The third gap of the optical superlattice 6 cos 6x − 5 cos 8x

An atom on the infinite line has H = −d²/dx² + V with V = 6 cos 6x − 5 cos 8x, of period π, in recoil units. Bound the gap between bands 3 and 4.

Bounds are rounded outwards (lower ones down, upper ones up). Percentages, and bounds on the gap for this V, come from the printed numbers.

V is even, so by Floquet theory gap n lies between the levels aₙ and bₙ that grow out of cos nx and sin nx. Here they are a₃ and b₃, of antiperiod π. Adding the amplitudes gives V ≥ v = −11.

a₃ is the second level among cos x, cos 3x, cos 5x, …, where
V cos x = 3 cos 5x + 0.5 cos 7x − 2.5 cos 9x
V cos 3x = 3 cos 3x − 2.5 cos 5x + 3 cos 9x − 2.5 cos 11x
V cos 5x = 3 cos x − 2.5 cos 3x + 3 cos 11x − 2.5 cos 13x
Twice the mean of f(H − E)g, for f and g up to cos 5x, is the matrix

  [1 − E, 0, 3]
  [0, 12 − E, −2.5]
  [3, −2.5, 25 − E]

At E = 11.57 its pivots in Gaussian elimination (exact in sign) are −10.6, 0.430 and −0.253. As two are negative, min–max gives a₃ < 11.57. On the omitted waves H − E ≥ q² + v − E, where q ≥ 7 is the wave number. So the Schur complement is at least the matrix minus Σ uuᵀ/(q² + v − E), with u each wave's column of couplings. For the lower bound take E = 11.38:

omitted | u | denominator
cos 7x | (0.5, 0, 0) | 49 − 11 − 11.38 = 26.62
cos 9x | (−2.5, 3, 0) | 81 − 11 − 11.38 = 58.62
cos 11x | (0, −2.5, 3) | 121 − 11 − 11.38 = 98.62
cos 13x | (0, 0, −2.5) | 169 − 11 − 11.38 = 146.62

The entries that change are
(1, 1): −10.38 − 0.25/26.62 − 6.25/58.62 ≈ −10.4960
(1, 2): 0 + 7.5/58.62 ≈ 0.1279
(2, 2): 0.62 − 9/58.62 − 6.25/98.62 ≈ 0.4031
(2, 3): −2.5 + 7.5/98.62 ≈ −2.4240
(3, 3): 13.62 − 9/98.62 − 6.25/146.62 ≈ 13.4861

The pivots become −10.5, 0.405 and 0.258. As only one is negative, a₃ ≥ 11.38.

b₃ is the second level among sin x, sin 3x, sin 5x, …, where
V sin x = −3 sin 5x + 5.5 sin 7x − 2.5 sin 9x
V sin 3x = −3 sin 3x + 2.5 sin 5x + 3 sin 9x − 2.5 sin 11x
V sin 5x = −3 sin x + 2.5 sin 3x + 3 sin 11x − 2.5 sin 13x
Up to sin 5x the matrix is

  [1 − E, 0, −3]
  [0, 6 − E, 2.5]
  [−3, 2.5, 25 − E]

At E = 5.71 its pivots are −4.71, 0.290 and −0.351. As two are negative, b₃ < 5.71. For the lower bound take E = 5.5:

omitted | u | denominator
sin 7x | (5.5, 0, 0) | 49 − 11 − 5.5 = 32.5
sin 9x | (−2.5, 3, 0) | 81 − 11 − 5.5 = 64.5
sin 11x | (0, −2.5, 3) | 121 − 11 − 5.5 = 104.5
sin 13x | (0, 0, −2.5) | 169 − 11 − 5.5 = 152.5

The entries that change are
(1, 1): −4.5 − 30.25/32.5 − 6.25/64.5 ≈ −5.52767
(1, 2): 0 + 7.5/64.5 ≈ 0.11628
(2, 2): 0.5 − 9/64.5 − 6.25/104.5 ≈ 0.30066
(2, 3): 2.5 + 7.5/104.5 ≈ 2.57177
(3, 3): 19.5 − 9/104.5 − 6.25/152.5 ≈ 19.37289

The pivots become −5.53, 0.303 and 0.238. As only one is negative, b₃ ≥ 5.5.

So 5.67 ≤ a₃ − b₃ ≤ 6.07. With other numbers of waves in each sector:

waves | b₃ | a₃ | uncertainty/gap | time
2 | [5.23, 6.01] | [10.4, 12.1] | 42% | 3 ms
3 | [5.50, 5.71] | [11.38, 11.57] | 6.8% | 2 ms
4 | [5.50, 5.71] | [11.38, 11.57] | 6.8% | 2 ms
5 | [5.522, 5.599] | [11.408, 11.449] | 2.0% | 2 ms
6 | [5.52941, 5.53001] | [11.4120, 11.4134] | 0.034% | 2 ms
7 | [5.52944, 5.52959] | [11.41212, 11.41230] | 0.0056% | 2 ms
8 | [5.52944, 5.52956] | [11.412131, 11.412226] | 0.0037% | 3 ms
9 | [5.529447, 5.529460] | [11.4121350, 11.4121393] | 0.00029% | 4 ms

The gap therefore lies in [5.8826750, 5.8826923].

Perturbatively, a₃ − b₃ is about twice the amplitude for scattering from wave number −3 to 3. Keeping only forward steps:
−3 → 3: 3
Twice that is about 6.00, which is 1.02 times the true value.

Changing one amplitude:

amplitude of cos 8x | a₃ − b₃
5 | [5.87, 5.88]
0 | [5.98, 5.99]
−2.5 | [5.96, 5.97]
−5 | [5.88, 5.89]
−10 | [5.64, 5.65]
−15 | [5.38, 5.39]